Pairing of 29 active electrons in Hückel levels of a truncated icosahedron: quasi-spin bounds

Above a frozen core, the model keeps six levels (g_g+h_g, h_u, t_1u, t_1g, h_g, t_2u) at ε = 0, 0.38, 1.14, 1.38, 2.3, 2.44 (in model units), with room for 9, 5, 3, 3, 5, 3 time-reversed pairs. Of the 29 electrons, one in g_g+h_g stays unpaired (seniority 1), and its fixed energy 0 is left out. With p_j pairs in level j, and S₊ = Σ S_j₊ creating a pair in any state,
H = 0.76 p₂ + 2.28 p₃ + 2.76 p₄ + 4.6 p₅ + 4.88 p₆ − G S₊S₋, G = 0.15.
Bound the lowest energy E in this sector.

Bounds are rounded outwards (lower ones down, upper ones up), and the terms that go into them to the safe side. Gaps come from the printed numbers, unless stated otherwise.

Blocking leaves Ω = 8, 5, 3, 3, 5, 3 places for 14 pairs. The levels are quasi-spins 4, 5/2, 3/2, 3/2, 5/2, 3/2, with S_j₊S_j₋ = p_j(Ω_j − p_j + 1). The Fermi sea p = (8, 5, 1, 0, 0, 0) gives E ≤ 6.08 − 0.15·(8·1 + 5·1 + 1·3) = 3.68. The total quasi-spin is ≤ 27/2, so its Casimir gives S₊S₋ ≤ 14·14 = 196 and E ≥ 6.08 − 0.15·196 = −23.32. The state φ that attains 196 fills each level to 14/27, and has energy (14/27)·56.56 − 29.4 ≤ −0.07.

Schur complement. The state φ draws 14 of 27 places without replacement, so its energy variance is (14·13/26)·[218.5792/27 − (56.56/27)²] ≤ 25.951. Orthogonal to φ the quasi-spin is ≤ 25/2, so S₊S₋ ≤ 13·13 and H ≥ 6.08 − 0.15·169 = −19.27. With φ's energy rounded down, the lower root of (−0.073 − E)(−19.27 − E) = 25.951 gives E ≥ −20.54.

Cauchy–Schwarz. With weights w = 0.28, 0.2, 0.13, 0.12, 0.15, 0.12 of sum 1, S₊S₋ ≤ Σ S_j₊S_j₋/w_j, so H ≥ Σ f_j(p_j) with convex f_j:
f₁ = −(0.15/0.28) p(9 − p), increments −4.29, −3.21, −2.14, −1.07, 0, 1.07, 2.14, 3.21
f₂ = 0.76 p − (0.15/0.2) p(6 − p), increments −2.99, −1.49, 0.01, 1.51, 3.01
f₃ = 2.28 p − (0.15/0.13) p(4 − p), increments −1.18, 1.13, 3.43
f₄ = 2.76 p − (0.15/0.12) p(4 − p), increments −0.99, 1.51, 4.01
f₅ = 4.6 p − (0.15/0.15) p(6 − p), increments −0.40, 1.60, 3.60, 5.60, 7.60
f₆ = 4.88 p − (0.15/0.12) p(4 − p), increments 1.13, 3.63, 6.13
The 14 smallest increments end at 1.13 (next: 1.51) and give p = (6, 3, 2, 1, 1, 1), so E ≥ −9.643 − 4.47 − 0.056 − 0.99 − 0.4 + 1.13 ≥ −14.43.

Barta. No off-diagonal element of H is positive, so E is at least the least local energy Hψ/ψ of any ψ > 0. With the amplitude Π x_j^p_j on each placement of the 14 pairs, Hψ/ψ = Σ 2ε_j p_j − G[14 + (Σ p_j/x_j)(Σ (Ω_j − p_j) x_j)]. For x = 1, 0.92, 0.59, 0.5, 0.39, 0.39, the five lowest of the 1,947 fillings p and the highest are
(8, 5, 1, 0, 0, 0): 6.08 − 0.15·(14 + 15.13·5.8) ≥ −9.19
(8, 5, 0, 1, 0, 0): 6.56 − 0.15·(14 + 15.435·5.89) ≥ −9.18
(8, 0, 3, 3, 0, 0): 15.12 − 0.15·(14 + 19.085·7.72) ≥ −9.09
(0, 0, 3, 3, 5, 3): 52.76 − 0.15·(14 + 31.5976·12.6) ≥ −9.06
(8, 4, 0, 2, 0, 0): 8.56 − 0.15·(14 + 16.348·6.31) ≥ −9.02
(2, 5, 0, 0, 4, 3): 36.84 − 0.15·(14 + 25.384·9.66) ≥ −2.05
So E ≥ −9.19.

Two-level pieces. Write H as a sum of five pieces, each with one step of the spectrum and a share of G, so that E is at least the sum of their minima. With q pairs above level k, a piece is tridiagonal in q, for two quasi-spins that Perron–Frobenius makes maximal.
k | piece | quasi-spins | q | lowest ≥
1 | 0.76 q − 0.021 S₊S₋ | 4, 19/2 | 6 to 14 | 2.062
2 | 1.52 q − 0.054 S₊S₋ | 13/2, 7 | 1 to 14 | −2.320
3 | 0.48 q − 0.018 S₊S₋ | 8, 11/2 | 0 to 11 | −1.591
4 | 1.84 q − 0.0555 S₊S₋ | 19/2, 4 | 0 to 8 | −6.340
5 | 0.28 q − 0.0015 S₊S₋ | 12, 3/2 | 0 to 3 | −0.235
Piece 5 has diagonal (−0.231, 0.0415, 0.32, 0.6045) and off-diagonal −0.0015·(√462, √624, √468). Shifted by 0.235, its pivots are 0.00400, 0.0166, 0.471, 0.84 > 0.
Summing all five, E ≥ −8.43.

The projected BCS state (S₁₊ + 0.83 S₂₊ + 0.55 S₃₊ + 0.48 S₄₊ + 0.3 S₅₊ + 0.28 S₆₊)¹⁴|blocked⟩/14! has a squared norm of about 132, the t¹⁴ coefficient of (1 + t)⁸ (1 + 0.6889 t)⁵ (1 + 0.3025 t)³ (1 + 0.2304 t)³ (1 + 0.09 t)⁵ (1 + 0.0784 t)³. It has ⟨p⟩ ≈ 6.16, 3.47, 1.47, 1.26, 1.07, 0.572 and, from unrounded values, Σ 2ε_j⟨p_j⟩ ≤ 17.16 and ⟨S₊S₋⟩ ≥ 156.4738, so E ≤ 17.16 − 0.15·156.4738 ≤ −6.311. Barta's least and greatest local energies Hψ/ψ for a converged ψ > 0 (1,947 components, 60 ms) give −6.323 ≤ E ≤ −6.322, with ⟨p⟩ ≈ 6.16, 3.47, 1.46, 1.25, 1.07, 0.581. That upper bound is a gain of 10.002 on the sea, of which this projected state misses 0.11%.

The column G = 0.15 gives the gap from each lower bound above to −6.322, as a share of that gain. The other two use their own gains, and retuned, unrounded bounds.
method | G = 0.0375 | G = 0.15 | G = 0.6 | time
Casimir | 2998% | 170% | 25% | <1 ms
Schur | 3044% | 142% | 9.4% | <1 ms
Cauchy–Schwarz | 624% | 81% | 43% | 50 ms
Barta | 420% | 29% | 1.3% | 60 ms
two-level pieces | 360% | 21% | 0.72% | 0.1 s